Weighted cluster bounds for the ionic Hubbard model on a chain with triangles, four-rings and four sites per cell at n = 1

Spin-½ electrons move on an infinite one-dimensional lattice with sites A, B, C and D in each cell. Each cell's bonds, with the far end's cell offset in brackets, are of five types:
  α: A–C, B–D
  β: A–D
  γ: B–C
  δ: B–B(1), C–C(1)
  ζ: B–C(1)
Coordination numbers are 2 for A and D, and 5 for B and C.

  H = −Σ_bonds t T_ij + Σ_sites [U d_i + ε n_i],

with T_ij = Σ_σ (c†_iσ c_jσ + h.c.), n_i = n_i↑ + n_i↓ and d_i = n_i↑ n_i↓. Here t = 1 and U = 8; ε = 2 on A and D; ε = −2 on B and C. There is n = 1 electron per site, and e is the ground-state energy per site. How well do clusters of 2 to 8 sites, and stars, bound e from below?

Bounds are rounded outwards (lower ones down, upper ones up), and levels are rounded down unless marked “about”. Unless stated otherwise, gaps and percentages come from the printed numbers.

Single bonds. Sharing each site's terms equally among its bonds writes H − μ Σ n_i, with μ = 7.5, as a sum of two-site operators h.
  α, 2 per cell (1 = A, 2 = C): h = −T_12 + 4 d_1 + 1.6 d_2 − 2.75 n_1 − 1.9 n_2. With N = 0 to 4 electrons the lowest levels are 0, −2.325 − 0.025√1889 ≥ −3.4116, −5.6982, −4.175 − 0.025√2561 ≥ −5.4402 and −3.7.
  β, 1 per cell (1 = A, 2 = D): h = −T_12 + 4(d_1 + d_2) − 2.75(n_1 + n_2). The levels are 0, −3.75, −3.5 − 2√2 ≥ −6.3285, −5.25 and −3.
  γ, 1 per cell (1 = B, 2 = C): h = −T_12 + 1.6(d_1 + d_2) − 1.9(n_1 + n_2). The levels are 0, −2.9, −3 − 0.4√29 ≥ −5.1541, −5.1 and −4.4.
  δ, 2 per cell (1 = B, 2 = B): the same h as γ.
  ζ, 1 per cell (1 = B, 2 = C): the same h as γ.
A cell has ⟨Σ n_i⟩ = 4, so e ≥ [2 × (−5.6982) − 6.3285 − 5.1541 + 2 × (−5.1541) − 5.1541 + 7.5 × 4]/4 ≥ −2.0854.

Stars. Give each site its own terms, with μ = 4, and half of each of its bonds. Its neighbours then enter through a single orbital 2, with hopping ½√(Σt²).
  A and D: Σt² = 2 × 1², so h = −√0.5 T_12 + 8 d_1 − 2 n_1, with lowest levels 0, −1 − 0.5√6 ≥ −2.2248, −2.5457, 1 − 0.5√38 ≥ −2.0823 and 4 for N = 0 to 4.
  B and C: Σt² = 5 × 1², so h = −√1.25 T_12 + 8 d_1 − 6 n_1, with lowest levels 0, −3 − 0.5√41 ≥ −6.2016, −7.1449, −6.5 and −4 for N = 0 to 4.
So e ≥ [2 × (−2.5457) + 2 × (−7.1449) + 4 × 4]/4 = −0.8453.

Upper bounds come from trial states. Uncorrelated sites, filled at random so as to minimize just the on-site terms, have energy 0. A Hartree–Fock state in a doubled cell (local spins up to 0.46, hardly any net spin) gives e ≤ −0.3941. Matrix-product states of bond dimension 16, 40 and 100 give e ≤ −0.4538, −0.4755 and −0.4825. A gap is the distance from a lower bound to −0.4825, relative to the energy 0.4825 gained over the uncorrelated sites.

Anderson's clusters. Averaging a ground state over the lattice's symmetries keeps its energy and gives equivalent terms equal means. The equivalent sites are A ~ D and B ~ C. So if a cluster operator h has the same total coefficient, for each type of term, as one cell of H − μ Σ n_i, then 4e − 4μ = ⟨h⟩, which is at least the lowest level λ of h over all sectors of particle number and Sᶻ. Each bound has its own best μ, and a cluster's means refer to a mixture of the lowest states of h with the right density. Several clusters (I, II, …) may share h, and then their λ add. In equal sharing, each of them counts once for every symmetric copy that it has per cell. The table gives the lower bound on e when each total is shared equally, and when the shares are optimized. Sites are named by position, so B1 is site B of cell 1.
row | sites | shape | bonds | largest sector | equal weights | optimized | gap | seconds
(a) | B0 C0 C1; A0 B0 D0 | triangle; path | 1γ 1δ 1ζ; 1α 1β | 9 | −1.2785 | −1.0140 | 110% | 0.2
(b) | B0 C0 D0 C1; A0 B0 C0 D0 | triangle, one dangling site; 4-ring | 1α 1γ 1δ 1ζ; 2α 1β 1γ | 36 | −1.1492 | −0.9352 | 94% | 0.3
(c) | A0 B0 C0 D0 C1 | triangle, 4-ring | 2α 1β 1γ 1δ 1ζ | 100 | −0.8688 | −0.7705 | 60% | 0.2
(d) | B0 A1 B1 C1 D1 C2 | two triangles, 4-ring | 2α 1β 1γ 2δ 2ζ | 400 | −0.7273 | −0.7063 | 46% | 0.3
(e) | B0 C0 A1 B1 C1 D1 C2 | three triangles, 4-ring | 2α 1β 2γ 3δ 2ζ | 1225 | −0.6640 | −0.5847 | 21% | 2
(f) | B0 C0 A1 B1 C1 D1 B2 C2 | four triangles, 4-ring | 2α 1β 3γ 4δ 2ζ | 4900 | −0.6473 | −0.5573 | 16% | 8
Optimized, (e) with 7 sites beats every equal-weight row.

Number the sites as listed, from 1. Row (a) has bonds γ 12, δ 23, ζ 13 in I and α 23, β 13 in II. Its optimized weights, at μ = 4.96, round to
  h on I = −T_12 − 2 T_23 − T_13 + 0.54 d_1 + 7.03 d_2 + 7.03 d_3 − 0.74 n_1 − 6.14 n_2 − 6.14 n_3.
  h on II = −2 T_23 − T_13 − 0.05 d_1 + 16.05 d_3 + 1.4 d_2 + 0.04 n_1 − 5.96 n_3 − 0.9 n_2.
With 0, 1, 2, … electrons the lowest levels are about 0.00, −8.40, −14.73, −15.164, −15.161, −14.33, −11.44 on I; 0.00, −6.79, −8.735, −8.734, −8.737, −6.82, 3.76 on II. The proved minima give e ≥ [−15.1638 − 8.7366 + 4.96 × 4]/4 = −1.0151. A separate certificate, not shown, has less rounded coefficients, and its own minima over all particle numbers give −1.0140.

Row (b) has bonds α 13, γ 12, δ 24, ζ 14 in I and α 13 24, β 14, γ 23 in II. Its optimized weights, at μ = 5.24, round to
  h on I = −0.2 T_13 − 0.75 T_12 − 2 T_24 − T_14 + 0.09 d_3 + 1.72 d_1 + 5.58 d_2 + 9.92 d_4 + 0.05 n_3 − 1.14 n_1 − 5.62 n_2 − 8.3 n_4.
  h on II = −1.8(T_13 + T_24)/2 − T_14 − 0.25 T_23 + 15.91(d_1 + d_4)/2 − 1.22(d_2 + d_3)/2 − 6.53(n_1 + n_4)/2 + 0.58(n_2 + n_3)/2.
The levels are about 0.00, −9.55, −16.09, −17.04, −17.106, −17.102, −16.84, −15.75, −12.71 on I; 0.00, −4.45, −7.47, −7.599, −7.595, −7.595, −7.40, −3.04, 2.79 on II. The proved minima give e ≥ [−17.1059 − 7.5993 + 5.24 × 4]/4 = −0.9363. A separate certificate with less rounded coefficients gives −0.9352.

Row (c) has bonds α 13 24, β 14, γ 23, δ 35, ζ 25. Its optimized weights, at μ = 4.45, round to
  h = −1.36 T_13 − 0.64 T_24 − T_14 − T_23 − 2 T_35 − T_25 + 9.47 d_1 + 6.53 d_4 + 0.62 d_2 + 8.53 d_3 + 6.85 d_5 − 3.04 n_1 − 1.86 n_4 − 0.81 n_2 − 6.52 n_3 − 5.57 n_5.
The levels are about 0.00, −8.58, −14.99, −18.41, −20.33, −20.882, −20.880, −19.39, −15.88, −10.85, −3.60. The proved minimum gives e ≥ [−20.8822 + 4.45 × 4]/4 ≥ −0.7706. A separate certificate with less rounded coefficients gives −0.7705.

Row (d) has bonds α 24 35, β 25, γ 34, δ 13 46, ζ 14 36. In its certificate, at μ = 4.32, h is the sum over rows of the coefficient times the average of the operators.
operators | equal share | mean at equal shares (uncertified) | optimized coefficient, rounded
d_i on B and C, total 16:
  d_1, d_6 | 1/2 | 0.10 | 3.05
  d_3, d_4 | 1/2 | 0.13 | 12.95
n_i on B and C, total −12.64:
  n_1, n_6 | 1/2 | 1.04 | −3.39
  n_3, n_4 | 1/2 | 1.03 | −9.25
The terms that leave no choice add −2(T_24 + T_35)/2 − T_25 − T_34 − 2(T_13 + T_46)/2 − (T_14 + T_36)/2 + 16(d_2 + d_5)/2 − 4.64(n_2 + n_5)/2.
The levels are about 0.00, −6.42, −11.73, −14.59, −16.90, −18.70, −20.105, −20.105, −19.93, −17.67, −15.03, −9.49, −2.56. The proved minimum gives e ≥ [−20.1049 + 4.32 × 4]/4 ≥ −0.7063. Equal weights let ⟨d_3⟩ exceed ⟨d_1⟩ by 0.03, and the optimum brings both to about 0.12.

Reweighting (d) gains 0.0210, or 8.6% of its gap at equal weights. By the unrounded bounds of separate runs, reweighting only d_i gives 9% of that gain and only n_i gives 1%.

The gap 0.2238 of (d) splits among the terms of H by the difference of their uncertified means:
term | coefficient per site | mean in the bound | in the best trial state | part of the gap
T_ij on α bonds | −0.5 | 0.5166 | 0.8030 | −0.143
T_ij on β bonds | −0.25 | 0.7887 | 0.4649 | 0.081
T_ij on γ bonds | −0.25 | 0.3963 | 0.3318 | 0.016
T_ij on δ bonds | −0.5 | 1.2866 | 0.4213 | 0.433
T_ij on ζ bonds | −0.25 | 0.0721 | 0.1909 | −0.030
d_i on A and D | 4 | 0.0297 | 0.0207 | −0.036
d_i on B and C | 4 | 0.1193 | 0.1060 | −0.053
n_i on A and D | 1 | 0.9567 | 0.9349 | −0.022
n_i on B and C | −1 | 1.0433 | 1.0651 | −0.022

Result: −0.5573 ≤ e ≤ −0.4825, a gap of 16%. The lower bound comes from row (f), by a separate certificate that is not shown. The best mean-field energy found, −0.3941, is too high by 0.0884 to 0.1632.